The ⁵L terms of i²⁰ with a reversed quadrupole force: a test of Hund's first rule by pair counting

20 electrons occupy the 26 states of one l = 6 shell, without spin–orbit coupling. With n_λ the number of pairs of orbital angular momentum λ,
H = 100 n₀ − 60 n₁ − 38 n₂ − 68 n₃ − 30 n₄ − 29 n₅ + 14 n₆ + 19 n₇ + 50 n₈ + 34 n₉ + 39 n₁₀ − 26 n₁₁ − 34 n₁₂,
scaled and rounded from Coulomb repulsion on a sphere's surface, with the monopole part dropped and the quadrupole part reversed. Bound E, the lowest of the 57 ⁵L terms, and compare it with the term that Hund's rules pick.

Bounds are rounded outwards (lower ones down, upper ones up), the certificate's collected terms down, and the distance to Hund's term down. Gaps and percentages come from the printed numbers.

Hund's term ⁷(L = 21) occurs once and contains the determinant with m = 6, …, −6 up and m = 6, 5, 4, 3, 2, 1, 0 down. That has n₀ = 7/13, n₁ = 63/13, n₂ = 35/13, n₃ ≈ 11.65, n₄ = 63/13, n₅ ≈ 18.88, n₆ = 7, n₇ ≈ 26.59, n₈ = 119/13, n₉ ≈ 34.90, n₁₀ = 147/13, n₁₁ ≈ 44.14 and n₁₂ = 175/13, so, from the unrounded numbers, E(⁷(L = 21)) ≈ −741.13.

Minimizing ⟨H⟩ over mean n_λ ≥ 0, under conditions that every state obeys, bounds E from below. Of the 190 pairs, spin 2 makes Y = n₁ + n₃ + n₅ + n₇ + n₉ + n₁₁ = S(S + 1)/2 + 3·20·18/8 = 138 triplets. L = 8 fixes X = 2 n₁ + 6 n₂ + 12 n₃ + 20 n₄ + 30 n₅ + 42 n₆ + 56 n₇ + 72 n₈ + 90 n₉ + 110 n₁₀ + 132 n₁₁ + 156 n₁₂ at 72 + 20·18·42 = 15192. So E ≥ −9253.6, at n₃ = 464/5, n₁₁ = 226/5 and n₁₂ = 52. The squares of the charge and spin multipoles of rank k ≤ 12 can't be negative: G_k = 20 + 2 Σ R_k n_λ ≥ 0 and G′_k = 60 + 2 (Σ_(λ odd) − 3 Σ_(λ even)) R_k n_λ ≥ 0, with the 6j symbol R_k = 13(−1)^λ{6 6 λ; 6 6 k}. The six holes form pairs too. In a channel of w = 2λ + 1 (singlet) or 3(2λ + 1) (triplet) states, reordering the operators counts h_λ = n_λ + w(1 − 2·20/26) ≥ 0 of them, so n₀ ≥ 7/13, n₁ ≥ 63/13, n₂ ≥ 35/13, n₃ ≥ 147/13, n₄ ≥ 63/13, n₅ ≥ 231/13, n₆ ≥ 7, n₇ ≥ 315/13, n₈ ≥ 119/13, n₉ ≥ 399/13, n₁₀ ≥ 147/13, n₁₁ ≥ 483/13 and n₁₂ ≥ 175/13. With v particles unpaired (the seniority), the quasi-spin Casimir gives n₀ = (20 − v)(8 − v)/52. The levels divide into 4 with v = 4 and 53 with v = 6, so n₀ ≤ 16/13.

Each step imposes the violated condition that raises the bound most. Only the closest runners-up are named, and bounds come from the unrounded minima.
1. Imposing n₉ ≥ 399/13 gives E ≥ −6960.9, at n₃ ≈ 82.06, n₉ = 399/13, n₁₁ = 101/4 and n₁₂ = 52. In its place, n₇ ≥ 315/13 would give −7518.7, G′₃ (which was −148) would give −7978.5 and G₁₂ (which was −53) would give −8107.6.
2. Imposing n₇ ≥ 315/13 gives E ≥ −5226.0, at n₃ ≈ 66.71, n₇ = 315/13, n₉ = 399/13, n₁₁ = 851/52 and n₁₂ = 52. In its place, G′₃ (which was −135) would give −5795.1, G′₂ (which was −69) would give −5838.0 and G′₁ (which was −315) would give −5892.0.
3. G′₂ = 60 − (2310 n₀ − 715 n₁ + 1827 n₂ − 460 n₃ + 840 n₄ − 85 n₅ − 315 n₆ + 266 n₇ − 1110 n₈ + 385 n₉ − 825 n₁₀ + 1452 n₁₂)/385 is −104 there. Imposing G′₂ ≥ 0 gives E ≥ −3530.3, at n₃ ≈ 59.42, n₇ = 315/13, n₉ = 399/13, n₁₀ ≈ 19.03, n₁₁ ≈ 23.66 and n₁₂ ≈ 32.97. In its place, G′₁ (which was −315) would give −4157.1.
4. G₁₂ ≈ 20 + 2 n₀ − 1.7143 n₁ + 1.2571 n₂ − 0.7857 n₃ + 0.416 n₄ − 0.1849 n₅ + 0.0681 n₆ − 0.0204 n₇ + 0.0049 n₈ − 0.0009 n₉ + 0.0001 n₁₀ − 1×10⁻⁵ n₁₁ + 4×10⁻⁷ n₁₂ is −27.2 there. Imposing G₁₂ ≥ 0 gives E ≥ −2525.9, at n₃ ≈ 35.93, n₄ ≈ 21.03, n₇ = 315/13, n₉ = 399/13, n₁₀ ≈ 18.12, n₁₁ ≈ 47.15 and n₁₂ ≈ 12.84. In its place, G′₁ (which was −231) would give −2664.2.
5. Imposing n₅ ≥ 231/13 gives E ≥ −2059.9, at n₃ ≈ 27.91, n₄ ≈ 13.79, n₅ = 231/13, n₇ = 315/13, n₉ = 399/13, n₁₀ ≈ 21.02, n₁₁ ≈ 37.39 and n₁₂ ≈ 17.18. In its place, G₆ (which was −34) would give −2104.1.
6. Imposing n₁ ≥ 63/13 gives E ≥ −1888.7, at n₁ = 63/13, n₃ ≈ 19.11, n₄ ≈ 17.14, n₅ = 231/13, n₇ = 315/13, n₉ = 399/13, n₁₀ ≈ 20.38, n₁₁ ≈ 41.35 and n₁₂ ≈ 14.48. In its place, G′₁ (which was −44) would give −1895.0.
7. Imposing n₈ ≥ 119/13 gives E ≥ −1799.3, at n₁ = 63/13, n₃ ≈ 18.29, n₄ ≈ 15.49, n₅ = 231/13, n₇ = 315/13, n₈ = 119/13, n₉ = 399/13, n₁₀ ≈ 10.69, n₁₁ ≈ 42.17 and n₁₂ ≈ 16.66. In its place, G₃ (which was −12) would give −1813.7.
8. G₆ = 20 + (14212 n₀ + 7106 n₁ − 1938 n₂ − 6460 n₃ − 3800 n₄ + 2451 n₅ + 5253 n₆ + 1086 n₇ − 4710 n₈ − 2365 n₉ + 5797 n₁₀ − 2904 n₁₁ + 484 n₁₂)/7106 is −13.9 there. Imposing G₆ ≥ 0 gives E ≥ −1676.8, at n₁ ≈ 8.02, n₂ ≈ 9.63, n₃ ≈ 18.58, n₅ = 231/13, n₇ = 315/13, n₈ = 119/13, n₉ = 399/13, n₁₀ ≈ 15.39, n₁₁ ≈ 38.71 and n₁₂ ≈ 17.83. In its place, n₀ ≥ 7/13 would give −1728.7.
9. Imposing n₀ ≥ 7/13 gives E ≥ −1627.5, at n₀ = 7/13, n₁ ≈ 7.44, n₂ ≈ 8.68, n₃ ≈ 19.69, n₅ = 231/13, n₇ = 315/13, n₈ = 119/13, n₉ = 399/13, n₁₀ ≈ 15.39, n₁₁ ≈ 38.18 and n₁₂ ≈ 18.24. In its place, n₄ ≥ 63/13 would give −1641.8.
10. Imposing n₄ ≥ 63/13 gives E ≥ −1592.6, at n₀ = 7/13, n₁ ≈ 8.50, n₂ ≈ 6.44, n₃ ≈ 16.36, n₄ = 63/13, n₅ = 231/13, n₇ = 315/13, n₈ = 119/13, n₉ = 399/13, n₁₀ ≈ 14.06, n₁₁ ≈ 40.45 and n₁₂ ≈ 16.96. In its place, G′₁ (which was −42) would give −1597.5.
11. G₃ = 20 − (308 n₀ + 264 n₁ + 184 n₂ + 83 n₃ − 19 n₄ − 100 n₅ − 140 n₆ − 126 n₇ − 58 n₈ + 44 n₉ + 132 n₁₀ + 121 n₁₁ − 121 n₁₂)/154 is −16.0 there. Imposing G₃ ≥ 0 gives E ≥ −1577.8, at n₀ = 7/13, n₁ ≈ 7.23, n₂ ≈ 4.02, n₃ ≈ 15.91, n₄ = 63/13, n₅ = 231/13, n₆ ≈ 7.38, n₇ = 315/13, n₈ = 119/13, n₉ = 399/13, n₁₀ ≈ 8.42, n₁₁ ≈ 42.17 and n₁₂ ≈ 17.63. In its place, n₆ ≥ 7 would give −1578.5.
12. Imposing n₁₀ ≥ 147/13 gives E ≥ −1566.8, at n₀ = 7/13, n₁ ≈ 6.31, n₂ ≈ 4.03, n₃ ≈ 16.92, n₄ = 63/13, n₅ ≈ 20.63, n₆ ≈ 3.64, n₇ = 315/13, n₈ = 119/13, n₉ = 399/13, n₁₀ = 147/13, n₁₁ ≈ 39.22 and n₁₂ ≈ 18.49. In its place, G′₃ (which was −6.0) would give −1574.6.
13. Imposing n₆ ≥ 7 gives E ≥ −1394.1, at n₀ = 7/13, n₁ ≈ 5.75, n₂ ≈ 3.04, n₃ ≈ 17.35, n₄ = 63/13, n₅ ≈ 18.53, n₆ = 7, n₇ = 315/13, n₈ = 119/13, n₉ = 399/13, n₁₀ = 147/13, n₁₁ ≈ 41.44 and n₁₂ ≈ 16.12. In its place, G′₁ (which was −24) would give −1509.5.
14. G′₁ = 60 + (126 n₀ − 41 n₁ + 117 n₂ − 36 n₃ + 96 n₄ − 27 n₅ + 63 n₆ − 14 n₇ + 18 n₈ + 3 n₉ − 39 n₁₀ + 24 n₁₁ − 108 n₁₂)/21 is −1.94 there. Imposing G′₁ ≥ 0 gives E ≥ −1385.1, at n₀ = 7/13, n₁ ≈ 5.79, n₂ ≈ 2.86, n₃ ≈ 17.15, n₄ ≈ 5.19, n₅ ≈ 18.51, n₆ = 7, n₇ = 315/13, n₈ = 119/13, n₉ = 399/13, n₁₀ = 147/13, n₁₁ ≈ 41.62 and n₁₂ ≈ 15.95.
Now all 37 hold. For a certificate, subtract the conditions with rounded multipliers, collect terms, and give all 190 pairs the lowest coefficient:
H ≥ H − 65.496 h₉ − 40.5499 h₇ − 2.40883 G₁₂ − 87.265 h₈ − 14.3025 G₆ − 112.485 h₀ − 11.9762 G₃ − 75.3677 h₁₀ − 20.3698 h₆ − 4.6513 G′₁ − 8.92526 (Y − 138) − 0.188465 (X − 15192)
≥ 8088.9988 − 49.8631 n₀ − 49.8636 n₁ − 49.8636 n₂ − 49.8636 n₃ − 49.8636 n₄ − 49.8637 n₅ − 49.8637 n₆ − 49.8637 n₇ − 49.8636 n₈ − 49.8636 n₉ − 49.8636 n₁₀ − 49.8636 n₁₁ − 49.8637 n₁₂
≥ 8088.9988 − 190·49.8637 ≥ −1385.2. The unrounded certificate, which isn't printed, proves the stronger −1385.1.

The best ⁵L vector in 517 determinants, with n_λ ≈ 0.59, 5.82, 3.09, 13.40, 5.39, 20.02, 7.37, 25.63, 9.28, 32.16, 11.37, 40.98, 14.91, gives E ≤ −1042.4. Its excess of 342.8 over −1385.2 comes from the certificate's terms (multiplier times value in the unrounded state), led by 65.496·1.47 for h₉ (28%), 14.3025·4.07 for G₆ (17%), 40.5499·1.40 for h₇ (17%), 4.6513·11.9 for G′₁ (16%) and 11.9762·3.34 for G₃ (12%). The linear program (20 ms) leaves a gap of 114% of 301.2, that vector's distance to ⁷(L = 21). For O cubic in the fermion operators, O†O + OO† ≥ 0 has no three-body part. These T1 and T2 conditions (0.3 s) raise the bound to −1270.3 (gap 76%).
So −529.2 ≤ E − E(⁷(L = 21)) ≤ −301.2, with the lower bound from the run with T1 and T2, whose own certificate isn't printed. The trial state proves that ⁷(L = 21) isn't the ground term.

Lower and upper bounds on the lowest term of each of these types, measured from ⁷(L = 21):
term | how many | linear program | + T1, T2 | at most
⁵G | 43 | −653.8 | −540.3 | −367.7
⁵H | 45 | −651.9 | −538.2 | −356.6
⁵I | 53 | −649.7 | −535.6 | −337.2
⁵K | 52 | −647.0 | −532.6 | −324.1
⁵L | 57 | −644.0 | −529.2 | −301.2
⁵M | 52 | −640.6 | −525.3 | −289.5
⁵N | 54 | −636.9 | −519.9 | −374.9
⁵O | 48 | −632.6 | −512.6 | −347.1
⁵Q | 46 | −627.8 | −504.4 | −316.3